Bottom of the lowest band, from local energies, in a rhombohedral lattice with space group R3c

A particle in the infinite continuum has H = −∇² + V, where

V = −0.4 C₁ + 0.3 C₂
C₁ = sin(x − 2z) − sin(y + 2z) − sin(x − y + 2z)
C₂ = [sin(2x − y) − sin(x − 2y) − sin(x + y)] sin 3z

The coordinates are the phases bᵢ·r of the conventional cell's reciprocal basis, so ∇² = ∂x² + ∂x∂y + ∂y² + 0.25∂z², with energies in units of ħ²b₁²/2m. Reciprocal vectors G = (h, j, l) have integer entries with j + l − h divisible by 3, and |G|² = h² + hj + j² + 0.25l². Bound the least energy E₀, which is measured from V's mean.

Bounds and percentage ranges are rounded outwards (lower limits down, upper ones up). Percentages come from the printed numbers.

Term by term V ≥ −(0.4×3 + 0.3×3) = −2.1, and subdividing the cell proves V ≥ v = −1.21. To improve on E₀ ≥ −1.21, write H = (∇ + ∇S)†·(∇ + ∇S) + ε, with S real and periodic. Here ε = V + ∇²S − |∇S|² is the local energy of exp(−S). The first term is nonnegative and annihilates exp(−S), so min ε ≤ E₀ ≤ max ε (Barta).

Build S from C₁ and C₂. Each symmetrized wave C below has −∇²C = tC, so its coefficient in ∇Cᵢ·∇Cⱼ is that in CᵢCⱼ times (tᵢ + tⱼ − t)/2.

wave | t | size at most
C₁ | 2 | 3
C₂ | 5.25 | 3
C₃ = cos(2x − y) + cos(x − 2y) + cos(x + y) | 3 | 3
C₄ = cos(x + 4z) + cos(y − 4z) + cos(x − y − 4z) | 5 | 3
C₅ = sin(3x − 2y − z) + sin(3x − y + z) − sin(2x − 3y − z) − sin(2x + y + z) − sin(x − 3y + z) − sin(x + 2y − z) | 7.25 | 6
C₆ = cos(2x − 4z) + cos(2y + 4z) + cos(2x − 2y + 4z) | 8 | 3
C₇ = cos 3x + cos 3y + cos(3x − 3y) | 9 | 3
C₈ = cos 6z | 9 | 1
C₉ = cos(4x − 2y) + cos(2x − 4y) + cos(2x + 2y) | 12 | 3
C₁₀ = [cos(2x − y) + cos(x − 2y) + cos(x + y)] cos 6z | 12 | 3
C₁₁ = sin(3x − 2y + 5z) + sin(3x − y − 5z) − sin(2x − 3y + 5z) − sin(2x + y − 5z) − sin(x − 3y − 5z) − sin(x + 2y + 5z) | 13.25 | 6
C₁₂ = cos(3x + 6z) + cos(3y − 6z) + cos(3x − 3y − 6z) | 18 | 3
C₁₃ = cos(3x − 6z) + cos(3y + 6z) + cos(3x − 3y + 6z) | 18 | 3
C₁₄ = [cos(4x − 2y) + cos(2x − 4y) + cos(2x + 2y)] cos 6z | 21 | 3

C₁² = 3/2 + C₃ − C₄ − (1/2) C₆, so |∇C₁|² = 3 + (1/2) C₃ + (1/2) C₄ + C₆
C₁C₂ = −(1/4) C₅ + (1/4) C₁₁, so ∇C₁·∇C₂ = −(3/4) C₁₁
C₂² = 3/4 − (1/2) C₃ + (1/2) C₇ − (3/4) C₈ − (1/4) C₉ + (1/2) C₁₀ − (1/4) C₁₂ − (1/4) C₁₃ + (1/4) C₁₄, so |∇C₂|² = 63/16 − (15/8) C₃ + (3/8) C₇ − (9/16) C₈ + (3/16) C₉ − (3/8) C₁₀ + (15/16) C₁₂ + (15/16) C₁₃ − (21/16) C₁₄

For S = s₁C₁ + s₂C₂, ε has mean −3 s₁² − 3.9375 s₂², and its terms include C₁ times −0.4 − 2 s₁ and C₂ times 0.3 − 5.25 s₂.

The coefficients −0.2 and 2/35 would make ∇²S cancel V. Tuned for a term-by-term estimate, S = −0.2 C₁ + 0.057 C₂ gives
ε = −0.1327929375 + 0.00075 C₂ − 0.013908125 C₃ − 0.02 C₄ − 0.04 C₆ − 0.001218375 C₇ + 0.0018275625 C₈ − 0.0006091875 C₉ + 0.001218375 C₁₀ − 0.0171 C₁₁ − 0.0030459375 C₁₂ − 0.0030459375 C₁₃ + 0.0042643125 C₁₄.
The waves add up to at most 0.3687 in size, so E₀ ≥ −0.502.

Tuned for the true minimum, S = −0.17 C₁ + 0.05 C₂ gives
ε = −0.09654375 − 0.06 C₁ + 0.0375 C₂ − 0.0097625 C₃ − 0.01445 C₄ − 0.0289 C₆ − 0.0009375 C₇ + 0.00140625 C₈ − 0.00046875 C₉ + 0.0009375 C₁₀ − 0.01275 C₁₁ − 0.00234375 C₁₂ − 0.00234375 C₁₃ + 0.00328125 C₁₄.
At (0, 0, 0), ε ≈ −0.260, and subdivision proves −0.292 ≤ ε ≤ 0.19 everywhere.

Since min ε is concave in S, it can be maximized numerically, and then proved by subdivision. The listed waves join S in order of their terms' sizes in the last ε above. The shortfall is measured from the upper end of −0.1299 ≤ E₀ ≤ −0.1298, which Ritz's method and a Schur complement give in 484 fully symmetric functions (the ground state is positive, so it has that symmetry).

waves in S | rounded coefficients of C₁, C₂ | E₀ ≥ | relative shortfall | time
C₁ and C₂ | −0.17, 0.050 | −0.291 | 124% | 0.2 s
+ C₆, C₁₁ | −0.19, 0.056 | −0.193 | 49% | 0.5 s
+ C₃, C₄, C₁₄ | −0.19, 0.057 | −0.154 | 19% | 3.1 s
+ C₅, C₇, C₈, C₉, C₁₀, C₁₂, C₁₃ | −0.19, 0.056 | −0.147 | 13% | 0.9 s

Add one wave to C₁ and C₂ and optimize again, for six of the twelve others. C₃ with a rounded coefficient of −0.0067 gives E₀ ≥ −0.233 (removing 36% of the shortfall), C₄ with −0.0043 gives −0.232 (37%) and C₆ with −0.0042 gives −0.208 (51%). C₁₁, C₁₂ and C₁₄ each remove little or nothing.

Second-order perturbation theory gives −0.4²×(3/2)/2 − 0.3²×(3/4)/5.25 ≈ −0.13286, which is provably too low, by 2.2% to 2.4% of |E₀|.